Moment hierarchy for the spin-1/2 Heisenberg model on the maple-leaf lattice, J = (1, 0.5, 0.4)

Spins 1/2 sit on the infinite maple-leaf lattice (3⁴.6). Its 2D cell has six sites (A1 to A6), and A4(0,−1) is A4 shifted by (0,−1) cells. Each cell's 15 bonds form three symmetry classes:
class 1, J₁ = 1: A1–A2, A1–A5, A2–A5, A3–A4, A3–A6, A4–A6 (making triangles)
class 2, J₂ = 0.5: A1–A4(0,−1), A2–A6, A3–A5(−1,0) (making dimers)
class 3, J₃ = 0.4: A1–A3(1,0), A1–A6(0,−1), A2–A3, A2–A4(0,−1), A4–A5(−1,0), A5–A6 (making hexagons)
H = Σ J Sᵢ·Sⱼ counts each bond once, with ħ = 1. Bound the ground-state energy per site, e.

Bounds and proved ranges are rounded outwards (lower ends down, upper ends up), and a tiny safety margin can shift even round values. Gaps and percentages come from the printed numbers.

Let c₁, c₂, c₃ be the means of ⟨S·S⟩ over each class. Then e = c₁ + 0.25 c₂ + 0.4 c₃. Adding angular momenta shows 2c₃ ≥ −1 on a two-arm star (A1, A3(1,0), A6(0,−1)), c₁ + c₂ + c₃ ≥ −3/4 on a triangle (A1, A5, A3(1,0)) and 3c₁ ≥ −3/4 on a triangle (A1, A2, A5). Multiplying by 0.075, 0.25 and 0.25 and summing gives e ≥ −0.4500.

Any state bounds e from above. These repeat a unit along the given cell vectors, perhaps with commuting or disjoint gates on top, so that interval arithmetic can evaluate them on the infinite lattice.
optimized unit | repeated by | e ≤
18 unentangled spins | (1,2) (1,−1) | −0.2125 + 10⁻⁶
18 spins with 45 commuting gates exp(−iθSᶻSᶻ), one a bond, in local axes | (1,2) (1,−1) | −0.3125
one 12-site cluster | (1,2) (1,0) | −0.3397
one 12-site cluster joined by three 4-site gates | (1,2) (1,0) | −0.3415

The matrix ⟨P†Q⟩ over any list of operators is positive semidefinite in every state. A ground state averaged over symmetries keeps its energy, so entries can be equated under translations and 6 point operations, and many vanish or coincide by spin symmetries and time reversal. Optimizing over the remaining entries, or moments, is a semidefinite program, whose dual certificate is verified in interval arithmetic. The list is centred on A1, with 1 included, and reach is the sum of an operator's sites' distances from the centre, in bonds. For example, with A1, A2, A4(0,−1) as sites 0 to 2, the matrix's real part, summed over components, includes
P \ Q | S₀ | S₁ | S₂ | iS₀×S₁ | iS₀×S₂
S₀ | 3/4 | c₁ | c₂ | −c₁ | −c₂
S₁ | c₁ | 3/4 | c₃ | c₁ | 0
S₂ | c₂ | c₃ | 3/4 | 0 | c₂
iS₀×S₁ | −c₁ | c₁ | 0 | 3/8 − (1/2)c₁ | (1/2)c₃
iS₀×S₂ | −c₂ | 0 | c₂ | (1/2)c₃ | 3/8 − (1/2)c₂

rung | operators added (how many) | moments | e ≥ | relative gap to −0.3415 | uncertified c₁, c₂, c₃ | seconds
1 | Sᵢ to reach 1 (6) | 8 | −0.6376 | 87% | −0.38, −0.11, −0.59 | <0.1
2 | Sᵢ to reach 3 (30) | 59 | −0.6376 | 87% | −0.38, −0.11, −0.59 | <0.1
3 | Sᵢ·Sⱼ on bonds to reach 3 (21) | 127 | −0.4392 | 29% | −0.24, 0.01, −0.50 | <0.1
4 | Sᵢ×Sⱼ on bonds to reach 5 (48) | 527 | −0.3877 | 14% | −0.25, −0.15, −0.25 | 0.2
5 | rank-2 SᵢSⱼ on bonds to reach 3 (21) | 527 | −0.3876 | 13% | −0.25, −0.15, −0.25 | 0.2
6 | products of spins two steps apart to reach 2 (45) | 1157 | −0.3817 | 12% | −0.25, −0.15, −0.24 | 0.7
7 | three-spin products to reach 2 (40) | 1343 | −0.3703 | 8.4% | −0.24, −0.14, −0.23 | 1
8 | Sᵢ·Sⱼ on bonds to reach 5 (48); Sᵢ×Sⱼ on bonds to reach 8 (104); rank-2 SᵢSⱼ on bonds to reach 5 (48); products of spins two steps apart to reach 4 (159); three-spin products to reach 4 (160) | 6997 | −0.3645 | 6.7% | −0.24, −0.14, −0.22 | 59
Rank 2 is the symmetric traceless part of the tensor product, and pairs two steps apart get all three products. Three-spin products live on connected triples, as Sᵢ(Sⱼ·Sₖ) and Sᵢ·(Sⱼ×Sₖ). The levels of a two-arm star require 2c₃ ≥ −1, but rungs 1 and 2 have −1.18 and −1.18. Rung 3 has −1.00.

Starting from rung 7's −0.3703, each group of operators is either dropped or extended by one shell, and the extensions' gains were used to choose rung 8:
operators | e ≥ if dropped | next reach (how many) | moments | e ≥ if extended
Sᵢ | −0.3753 | 4 (49) | 1811 | −0.3702
Sᵢ·Sⱼ on bonds | −0.3703 | 4 (27) | 1415 | −0.3703
Sᵢ×Sⱼ on bonds | −0.3766 | 6 (60) | 1587 | −0.3698
rank-2 SᵢSⱼ on bonds | −0.3703 | 4 (27) | 1415 | −0.3703
products of spins two steps apart | −0.3717 | 3 (81) | 1742 | −0.3696
three-spin products | −0.3817 | 3 (100) | 1804 | −0.3673
Dropping three-spin products costs most, 0.0114 or 40% of that rung's gap. Of the extensions that were run, that of three-spin products gains most, 0.003 or 10% of that rung's gap. Adding Sᵢ·Sⱼ on bonds gained 0.1984 at first, but none of that is lost by dropping them now.

Rung 8 raises the −0.4500 worked out above to −0.3645, with a separate certificate that isn't printed. So −0.3645 ≤ e ≤ −0.3415, which is 0.1290 to 0.1520 below the unentangled state's −0.2125. Diagonalizing 18 sites with periods (1,2) (1,−1) gives an uncertified −0.3573. Minimizing and maximizing a mean under rung 7 and e ≤ −0.3415 bounds it too.
symmetry-averaged mean | rung 8, uncertified | best trial state | proved range
c₁ | −0.242 | −0.246 | −0.251 to −0.182
c₂ | −0.138 | −0.155 | −0.412 to 0.117
c₃ | −0.220 | −0.142 | −0.388 to −0.009
S·S on A1–A6 (2 steps) | 0.139 | not run | −0.056 to 0.236
S·S on A1–A2(1,0) (2 steps) | 0.091 | not run | −0.186 to 0.236
S·S on A1–A4(1,−1) (3 steps) | −0.073 | not run | ≥ −0.422
S·S on A1–A4 (3 steps) | −0.083 | not run | not run
S·S on A1–A3(1,1) (4 steps) | 0.087 | not run | not run

At other values of the spin S, rung 7 and a state with commuting gates, its repeating unit and angles chosen afresh for each row, give these bounds, beside the rung's uncertified means, all divided by S²:
S | e/S² ≥ | e/S² ≤ | relative gap | c₁ | c₂ | c₃ | S·S on A1–A6
1 | −1.1813 | −1.0461 | 13% | −0.82 | −0.26 | −0.74 | 0.70
3/2 | −1.0609 | −0.9798 | 8.3% | −0.70 | −0.22 | −0.77 | 0.78
2 | −1.0039 | −0.9469 | 6.0% | −0.64 | −0.19 | −0.78 | 0.82
5/2 | −0.9709 | −0.9273 | 4.7% | −0.61 | −0.18 | −0.78 | 0.84
3 | −0.9495 | −0.9143 | 3.8% | −0.59 | −0.17 | −0.79 | 0.86